9 to 46 fermions held together by softened gravity

N identical fermions move in the three-dimensional continuum at zero total momentum, with H = Σpᵢ²/2m + Σv(rᵢⱼ) over all pairs and v(r) = −erf(0.25r)/r. Units are ħ = m = 1. They have four spin states. Bound the bottom E of the spectrum when these hold 3 + 2 + 2 + 2, 4 + 4 + 3 + 2, 7 + 5 + 5 + 3 or 15 + 14 + 10 + 7 particles.

Bounds are rounded outwards (lower ones down, upper ones up), with each boson energy in the summary rounded up. Gaps come from the printed numbers.

Pairs. At zero total momentum H is the sum over pairs of ap² + v with a = 2/N (Hall–Post), so an even pair is above that operator's lowest even level, and an odd pair above its lowest odd one (0 if there is none). Even pairs outnumber odd ones by at most Σ(column − row) over the Young diagram whose columns are the spin populations.
Stars. H is also half the sum, over each choice of a central particle, of the others moving independently around it in ap² + v with a = 1/(N − 1) (Lévy-Leblond). They must fill its levels by Pauli's rule. Let Fₙ be the sum of the lowest n states; labels such as 1p count the levels within a partial wave. A spin state with n particles then contributes [(N − n)Fₙ + nFₙ₋₁]/2.
Upper bounds come from determinants of oscillator orbitals, the lowest being exp(−r²/2s), filled in the order x, y, z, xx, xy, xz, yy, …. With Q quanta, their internal kinetic energy is (Q + (3/2)(N − 1))/2s, and their potential energy is a sum of Talmi integrals Iₖ, the means of v in the densities r²ᵏ exp(−r²/2s). As v is concave in r², any tangent α + λr² lies above it, and that solvable problem bounds E from the same side (envelope theory).

N = 3 + 2 + 2 + 2. At a = 2/9 the even and odd levels are at least −0.1892 and −0.1382. The diagram gives 6, so at least 15 of the 36 pairs are odd, and E ≥ 21 × (−0.1892) + 15 × (−0.1382) ≥ −6.047. At a = 1/8 the lowest states are at or above −0.2096 (1s) and −0.1673 (1p ×3), so E ≥ 3 F₃ + 12 F₂ + 3 F₁ = 3 × (−0.5442) + 12 × (−0.3769) + 3 × (−0.2096) ≥ −6.785. The determinant has Q = 5 and ⟨H⟩ = 8.5/s + (75/4)I₀ + 12I₁ + (21/4)I₂. At s = 4.85, I₀, I₁, … ≈ −0.22258, −0.19458, −0.17292, so ⟨H⟩ ≈ 1.753 − 7.416 and E ≤ −5.663. The tangent at r = 4.23 has α ≈ −0.2607 and λ ≈ 0.003139, so E ≤ 36α + 17√(18λ) ≤ −5.344.

N = 4 + 4 + 3 + 2. At a = 2/13 the even and odd levels are at least −0.2027 and −0.1573. The diagram gives 0, so at least 39 of the 78 pairs are odd, and E ≥ 39 × (−0.2027) + 39 × (−0.1573) ≥ −14.04. At a = 1/12 the lowest states are at or above −0.2216 (1s) and −0.1853 (1p ×3), so E ≥ 9 F₄ + 9 F₃ + 7 F₂ + F₁ = 9 × (−0.7775) + 9 × (−0.5922) + 7 × (−0.4069) + 1 × (−0.2216) ≥ −15.40. The determinant has Q = 9 and ⟨H⟩ = 13.5/s + (127/4)I₀ + 34I₁ + (49/4)I₂. At s = 3.76, I₀, I₁, … ≈ −0.23267, −0.20787, −0.18783, so ⟨H⟩ ≈ 3.590 − 16.756 and E ≤ −13.16. The tangent at r = 3.88 has α ≈ −0.2658 and λ ≈ 0.003447, so E ≤ 78α + 27√(26λ) ≤ −12.64.

N = 7 + 5 + 5 + 3. At a = 1/10 the even and odd levels are at least −0.2164 and −0.1775. The diagram gives −20, so at least 105 of the 190 pairs are odd, and E ≥ 85 × (−0.2164) + 105 × (−0.1775) ≥ −37.04. At a = 1/19 the lowest states are at or above −0.2331 (1s), −0.2029 (1p ×3), −0.1777 (2s) and −0.1749 (1d ×5), so E ≥ 6.5 F₇ + 3.5 F₆ + 15 F₅ + 5 F₄ + 8.5 F₃ + 1.5 F₂ = 6.5 × (−1.3693) + 3.5 × (−1.1944) + 15 × (−1.0195) + 5 × (−0.8418) + 8.5 × (−0.6389) + 1.5 × (−0.4360) ≥ −38.67. The determinant has Q = 21 and ⟨H⟩ = 24.75/s + (3867/64)I₀ + (1355/16)I₁ + (517/32)I₂ + (351/16)I₃ + (435/64)I₄. At s = 2.95, I₀, I₁, … ≈ −0.24112, −0.21947, −0.20131, −0.18599, −0.17296, so ⟨H⟩ ≈ 8.39 − 41.66 and E ≤ −33.27. The tangent at r = 3.71 has α ≈ −0.2680 and λ ≈ 0.003600, so E ≤ 190α + 49.5√(40λ) ≤ −32.13.

N = 15 + 14 + 10 + 7. At a = 1/23 the even and odd levels are at least −0.2372 and −0.2094. The diagram gives −207, so at least 621 of the 1035 pairs are odd, and E ≥ 414 × (−0.2372) + 621 × (−0.2094) ≥ −228.3. At a = 1/45 the lowest states are at or above −0.2494 (1s), −0.2287 (1p ×3), −0.2100 (2s), −0.2088 (1d ×5), −0.1918 (2p ×3) and −0.1898 (1f ×7), so E ≥ 15.5 F₁₅ + 23.5 F₁₄ + 7 F₁₃ + 18 F₁₀ + 5 F₉ + 19.5 F₇ + 3.5 F₆ = 15.5 × (−3.1445) + 23.5 × (−2.9547) + 7 × (−2.7649) + 18 × (−2.1895) + 5 × (−1.9807) + 19.5 × (−1.5631) + 3.5 × (−1.3543) ≥ −222.1. The determinant has Q = 81 and ⟨H⟩ = 74.25/s + ⟨V⟩. At s = 1.82, ⟨H⟩ ≈ 40.80 − 237.46 and E ≤ −196.6. The tangent at r = 3.3 has α ≈ −0.27253 and λ ≈ 0.0039702, so E ≤ 1035α + 148.5√(92λ) ≤ −192.3.

Summary. The first bound puts every pair in the even level. The gap is between the best lower bound and the upper one, relative to the size of the lower bound.
N | no Pauli rule | parity | stars | upper bound | gap
3 + 2 + 2 + 2 | −6.812 | −6.047 | −6.785 | −5.663 | 6.4% (parity)
4 + 4 + 3 + 2 | −15.82 | −14.04 | −15.40 | −13.16 | 6.3% (parity)
7 + 5 + 5 + 3 | −41.12 | −37.04 | −38.67 | −33.27 | 10% (parity)
15 + 14 + 10 + 7 | −245.6 | −228.3 | −222.1 | −196.6 | 11% (stars)
Subtracting the energy of a Gaussian state of as many bosons proves that antisymmetry costs at least −6.047 + 6.795 = 0.748 for N = 9, −14.04 + 15.78 = 1.74 for N = 13, −37.04 + 41.08 = 4.04 for N = 20 and −222.1 + 245.4 = 23.3 for N = 46.